The 2pπ level of SiH¹⁴⁺ at R = 0.8 bohr

An electron in ℝ³ has H = −½Δ − 14/r_A − 1/r_B in atomic units, with A and B fixed 0.8 apart. In ξ = (r_A+r_B)/0.8 and η = (r_B−r_A)/0.8, 2pπ has axial angular momentum m = 1, no node in ξ and no node in η. We enclose the 2pπ eigenvalue E.

Bounds are rounded outwards (lower ones down, upper ones up). Gaps and percentages come from the printed numbers, unless stated otherwise.

At R = 0 the level is the 2p state of charge 15, at −225/8. At large R, 2pπ becomes A's n = 2 parabolic state with n₁ = 0, n₂ = 0, at −49/2. The multipole series −49/2 − 1/R + 3/(98R³) estimates −25.6902, without proof.

With E = −(25/8)p², 2r_Ar_B(H−E) splits into
X = −∂(ξ²−1)∂ + 1/(ξ²−1) + p²(ξ²−1) − 12ξ on ξ > 1 and Y = −∂(1−η²)∂ + 1/(1−η²) + p²(1−η²) − 10.4η on |η| < 1.
Let α be X's lowest eigenvalue, and β Y's lowest. Both grow with p, and they cancel at the p of 2pπ. So any p and λ with α ≥ λ ≥ −β prove E ≥ −(25/8)p², and the reverse inequalities prove the reverse.

For a lower bound take p = 2.88 and λ = −2.7, and put ν = 12/2p = 25/12 and x = 5.76(ξ−1). Expand in Laguerre functions, f = √x e^(−x/2) Σ cₖLₖ⁽¹⁾(x), whose squared norms go as the binomials C(k+1,1). X is the diagonal 11.52(k+1) − ν(ν−1) − 12, plus D†D with D = x d/dx + x/2 − 13/12, minus 2.88/(x+11.52). D†D is a sum of squares that link neighbouring k. The last term is −1/4 plus more squares, since f²x/(x+11.52) is the minimum of (f−d)² + xd²/11.52 over a second series d with coefficients dₖ. Dropping the squares that reach k ≥ 2 can only lower X + 2.7. It leaves a diagonal tail ≥ 22.7 and this form, exact in the proof and rounded here:
−0.2869c₀² + 22.47c₁² + (0.5833c₀ + 2c₁)² + 0.25(c₀ − d₀)² + 0.5(c₁ − d₁)² + 0.04340(d₀ − d₁)².
Gaussian elimination, here and below on the exact form, gives the pivots 0.293 (d₀), 0.0903 (c₀), 0.522 (d₁), 11.9 (c₁). Each negative one counts an eigenvalue under λ, and with no negative pivot, α ≥ −2.7.

On series Σ (2l+1)uₗPₗ⁽¹⁾(η) of associated Legendre functions, Y − 2.7 has the form Σ C(l+1,2)[(2l+1)(l²+l−13.1)uₗ² + 10.4(l+2)(uₗ−uₗ₊₁)² + 8.2944(l+2)(l+3)(uₗ−uₗ₊₂)²/(2l+3)]. Dropping the squares that reach l ≥ 7 leaves a tail ≥ 42.9 and this symmetric 6×6 band matrix:
l | diagonal | to l+1 | to l+2 | pivot
1 | 17.81 | −31.2 | −19.91 | 17.8
2 | 120.6 | −124.8 | −71.09 | 65.9
3 | 576.4 | −312 | −165.9 | 167
4 | 1945 | −624 | −316.7 | 468
5 | 4670 | −1092 | – | 1900
6 | 9298 | – | – | 7302
With no negative pivot, β ≥ 2.7 and E ≥ −(25/8)(2.88)² ≥ −25.92.

For an upper bound keep every square, but set the coefficients with k ≥ 2 or l ≥ 7 to zero, which can only raise α and β. At p = 2.86, λ = −2.75 and ν = 300/143, X + 2.75 gives
−0.3633c₀² + 22.15c₁² + (0.5979c₀ + 2c₁)² + 2(−0.4021c₁)² + 0.25(c₀ − d₀)² + 0.5(c₁ − d₁)² + 0.04371(d₀ − d₁)² + 0.1311d₁²,
which is about −0.11 at (d₀, c₀, d₁, c₁) = (11, 14, 0, −1), so α < −2.75. Y − 2.75 gives Σ C(l+1,2)[(2l+1)(l²+l−13.15)uₗ² + 10.4(l+2)(uₗ−uₗ₊₁)² + 8.1796(l+2)(l+3)(uₗ−uₗ₊₂)²/(2l+3)], which is about −1968 at (u₁, u₂, u₃, u₄, u₅, u₆) = (100, 46, 16, 5, 1, 0). So β < 2.75 and E < −25.56.

Keeping N Laguerre and L Legendre terms, and tuning p, gives these bounds on E. The spreads are the distances between the two bounds on α, and on β, at the true p.
N | L | α spread | β spread | lower | upper | gap/(−E) | time
0 | 0 | – | – | −84.8 | none | – | 6 ms
2 | 2 | 0.0007 | 10 | −62.9 | −21.8 | 160% | 8 ms
2 | 4 | 0.0007 | 1 | −28.8 | −25.5 | 13% | 9 ms
2 | 6 | 0.0007 | 0.01 | −25.722 | −25.692 | 0.12% | 8 ms
2 | 8 | 0.0007 | 4×10⁻⁵ | −25.6954 | −25.6937 | 0.0066% | 9 ms
3 | 8 | 9×10⁻⁶ | 4×10⁻⁵ | −25.694098 | −25.694001 | 0.00038% | 8 ms
4 | 10 | 3×10⁻⁷ | 4×10⁻⁸ | −25.69400858 | −25.69400795 | 2.5×10⁻⁶% | 9 ms
The first row, with no squares, solves 4p + 6/p − 36/p² = 20.65. With long cuts but one whole group of squares omitted, the bound is −43.6 without p²(1−η²) (70% too low), −35.9 without 10.4(1−η) (40% too low), −26.30 without D†D (2.4% too low) and −25.775 without the differences of the dₖ (0.32% too low). The estimate −25.6902 was 0.015% too high.

Uncertified, the eigenfunctions of X and Y for 2pπ have ⟨ξ⟩ = 1.380, ⟨ξ²⟩ = 1.976, ⟨η⟩ = 0.677 and ⟨η²⟩ = 0.509. So ⟨1/r_A⟩ = (5/2)(1.380 + 0.677)/(1.976 − 0.509) = 3.51, ⟨1/r_B⟩ = (5/2)(1.380 − 0.677)/(1.976 − 0.509) = 1.20. Their unrounded values give ⟨−½Δ⟩ = 24.6 and, by the virial theorem, dE/dR = 1.4.

Changing the number of ξ nodes from 0, cuts that reach a gap of 0.01% before rounding give:
level | ξ, η nodes | p | N | L | E
2pπ | 0, 0 | 2.9 | 2 | 8 | [−25.696, −25.693]
3pπ | 1, 0 | 1.9 | 4 | 7 | [−11.702, −11.701]
4pπ | 2, 0 | 1.5 | 5 | 6 | [−6.6818, −6.6815]
5pπ | 3, 0 | 1.2 | 7 | 6 | [−4.3177, −4.3176]
6pπ | 4, 0 | 0.98 | 11 | 6 | [−3.0184, −3.0183]
Written as −225/(2(n−δ)²), their midpoints have the quantum defects δ ≈ −0.092, −0.101, −0.103, −0.104 and −0.105.